Local energies for the Ising model in a tilted field on the complete graph of five sites

The bonds ⟨ij⟩ are 1–2, 1–3, 1–4, 1–5, 2–3, 2–4, 2–5, 3–4, 3–5, 4–5. With Pauli matrices, H = Σ J ZᵢZⱼ − Σ h Xᵢ − Σ b Zᵢ. Enclose the lowest eigenvalue E₀ for
  (a) J = −1; h = 4; b = 2
  (b) J = 1; h = 1; b = 1
  (c) J = 2; h = 2; b = 3

Bounds are rounded outwards (lower ones down, upper ones up). Percentages come from the rounded numbers as printed.

(a) No off-diagonal element is positive, so by Perron–Frobenius some ground state is nonnegative and has every symmetry. Up to the site permutations (1 2 3 4 5) and (1 2), the amplitudes (with their weights) are ψ₁ on ↑↑↑↑↑ (1), ψ₂ on ↓↑↑↑↑ (5), ψ₃ on ↓↓↑↑↑ (10), ψ₄ on ↓↓↓↑↑ (10), ψ₅ on ↓↓↓↓↑ (5), ψ₆ on ↓↓↓↓↓ (1). The weight w counts the configurations that share an amplitude. H is symmetric for the squared norm Σ wψ², and ⟨H⟩ = Σ wψ(Hψ)/Σ wψ². On the amplitudes, H acts as
  (Hψ)₁ = −20ψ₁ − 20ψ₂
  (Hψ)₂ = −4ψ₁ − 8ψ₂ − 16ψ₃
  (Hψ)₃ = −8ψ₂ − 12ψ₄
  (Hψ)₄ = −12ψ₃ + 4ψ₄ − 8ψ₅
  (Hψ)₅ = −16ψ₄ + 4ψ₅ − 4ψ₆
  (Hψ)₆ = −20ψ₅
The row sums are −40, −28, −20, −16, −16, −20, so E₀ ≥ −40 (Gershgorin).

For any positive ψ, the lowest level is a weighted average of the entry-by-entry ratios Hψ/ψ, as the overlap of ψ with that nonnegative ground state shows. So the least ratio is a lower bound (Barta), while ⟨H⟩ is an upper bound. ψ = (5, 2, 1, 1, 1, 1) gives Hψ = (−140, −52, −28, −16, −16, −20), with ratios −28, −26, −28, −16, −16, −20. The least gives E₀ ≥ −28, and ⟨H⟩ = (−700 − 520 − 280 − 160 − 80 − 20)/(25 + 20 + 10 + 10 + 5 + 1) = −1760/71 ≤ −24.7887.

ψ = (20, 7, 3, 2, 2, 2) gives Hψ = (−540, −184, −80, −44, −32, −40), with ratios of about −27, −26.29, −26.67, −22, −16, −20. The least gives E₀ ≥ −27, and ⟨H⟩ = (−10800 − 6440 − 2400 − 880 − 320 − 80)/(400 + 245 + 90 + 40 + 20 + 4) ≤ −26.1827.

ψ = (76, 25, 10, 5, 4, 4) gives Hψ = (−2020, −664, −260, −132, −80, −80), with ratios of about −26.58, −26.56, −26, −26.4, −20, −20. The least gives E₀ ≥ −505/19 ≥ −26.5790, and ⟨H⟩ = (−153520 − 83000 − 26000 − 6600 − 1600 − 320)/(5776 + 3125 + 1000 + 250 + 80 + 16) ≤ −26.4506.

Hence −26.5790 ≤ E₀ ≤ −26.4506, a gap of 2.0% of the trial energy's depth below the best unsymmetrized configuration (at −20). Numerically (uncertified) E₀ ≈ −26.4767, so the lower bound has 80% of the slack.

(b) Now
  (Hψ)₁ = 5ψ₁ − 5ψ₂
  (Hψ)₂ = −ψ₁ − ψ₂ − 4ψ₃
  (Hψ)₃ = −2ψ₂ − 3ψ₃ − 3ψ₄
  (Hψ)₄ = −3ψ₃ − ψ₄ − 2ψ₅
  (Hψ)₅ = −4ψ₄ + 5ψ₅ − ψ₆
  (Hψ)₆ = −5ψ₅ + 15ψ₆
The row sums are 0, −6, −8, −6, 0, 10, so E₀ ≥ −8.

ψ = (3, 5, 6, 4, 2, 1) gives Hψ = (−10, −32, −40, −26, −7, 5), with ratios of about −3.33, −6.4, −6.67, −6.5, −3.5, 5. The least gives E₀ ≥ −20/3 ≥ −6.6667, and ⟨H⟩ = (−30 − 800 − 2400 − 1040 − 70 + 5)/(9 + 125 + 360 + 160 + 20 + 1) = −289/45 ≤ −6.4222.

ψ = (7, 16, 20, 13, 5, 2) gives Hψ = (−45, −103, −131, −83, −29, 5), with ratios of about −6.43, −6.44, −6.55, −6.38, −5.8, 2.5. The least gives E₀ ≥ −6.55, and ⟨H⟩ = (−315 − 8240 − 26200 − 10790 − 725 + 10)/(49 + 1280 + 4000 + 1690 + 125 + 4) ≤ −6.4717.

ψ = (31, 71, 89, 56, 20, 5) gives Hψ = (−200, −458, −577, −363, −129, −25), with ratios of about −6.45, −6.45, −6.48, −6.48, −6.45, −5. The least gives E₀ ≥ −577/89 ≥ −6.4832, and ⟨H⟩ = (−6200 − 162590 − 513530 − 203280 − 12900 − 125)/(961 + 25205 + 79210 + 31360 + 2000 + 25) ≤ −6.4760.

Hence −6.4832 ≤ E₀ ≤ −6.4760, a gap of 0.21% of the trial energy's depth below the best unsymmetrized configuration (at −3). Numerically E₀ ≈ −6.47611, so the lower bound has 98% of the slack.

(c) Now
  (Hψ)₁ = 5ψ₁ − 10ψ₂
  (Hψ)₂ = −2ψ₁ − 5ψ₂ − 8ψ₃
  (Hψ)₃ = −4ψ₂ − 7ψ₃ − 6ψ₄
  (Hψ)₄ = −6ψ₃ − ψ₄ − 4ψ₅
  (Hψ)₅ = −8ψ₄ + 13ψ₅ − 2ψ₆
  (Hψ)₆ = −10ψ₅ + 35ψ₆
The row sums are −5, −15, −17, −11, 3, 25, so E₀ ≥ −17.

ψ = (4, 6, 6, 3, 1, 1) gives Hψ = (−40, −86, −84, −43, −13, 25), with ratios of about −10, −14.33, −14, −14.33, −13, 25. The least gives E₀ ≥ −43/3 ≥ −14.3334, and ⟨H⟩ = (−160 − 2580 − 5040 − 1290 − 65 + 25)/(16 + 180 + 360 + 90 + 5 + 1) = −4555/326 ≤ −13.9723.

ψ = (10, 19, 19, 10, 4, 1) gives Hψ = (−140, −267, −269, −140, −30, −5), with ratios of about −14, −14.05, −14.16, −14, −7.5, −5. The least gives E₀ ≥ −269/19 ≥ −14.1579, and ⟨H⟩ = (−1400 − 25365 − 51110 − 14000 − 600 − 5)/(100 + 1805 + 3610 + 1000 + 80 + 1) = −1360/97 ≤ −14.0206.

ψ = (30, 57, 57, 29, 9, 2) gives Hψ = (−420, −801, −801, −407, −119, −20), with ratios of about −14, −14.05, −14.05, −14.03, −13.22, −10. The least gives E₀ ≥ −267/19 ≥ −14.0527, and ⟨H⟩ = (−12600 − 228285 − 456570 − 118030 − 5355 − 40)/(900 + 16245 + 32490 + 8410 + 405 + 4) ≤ −14.0431.

Hence −14.0527 ≤ E₀ ≤ −14.0431, a gap of 0.14% of the trial energy's depth below the best unsymmetrized configuration (at −7). Numerically E₀ ≈ −14.04343, so the lower bound has 97% of the slack.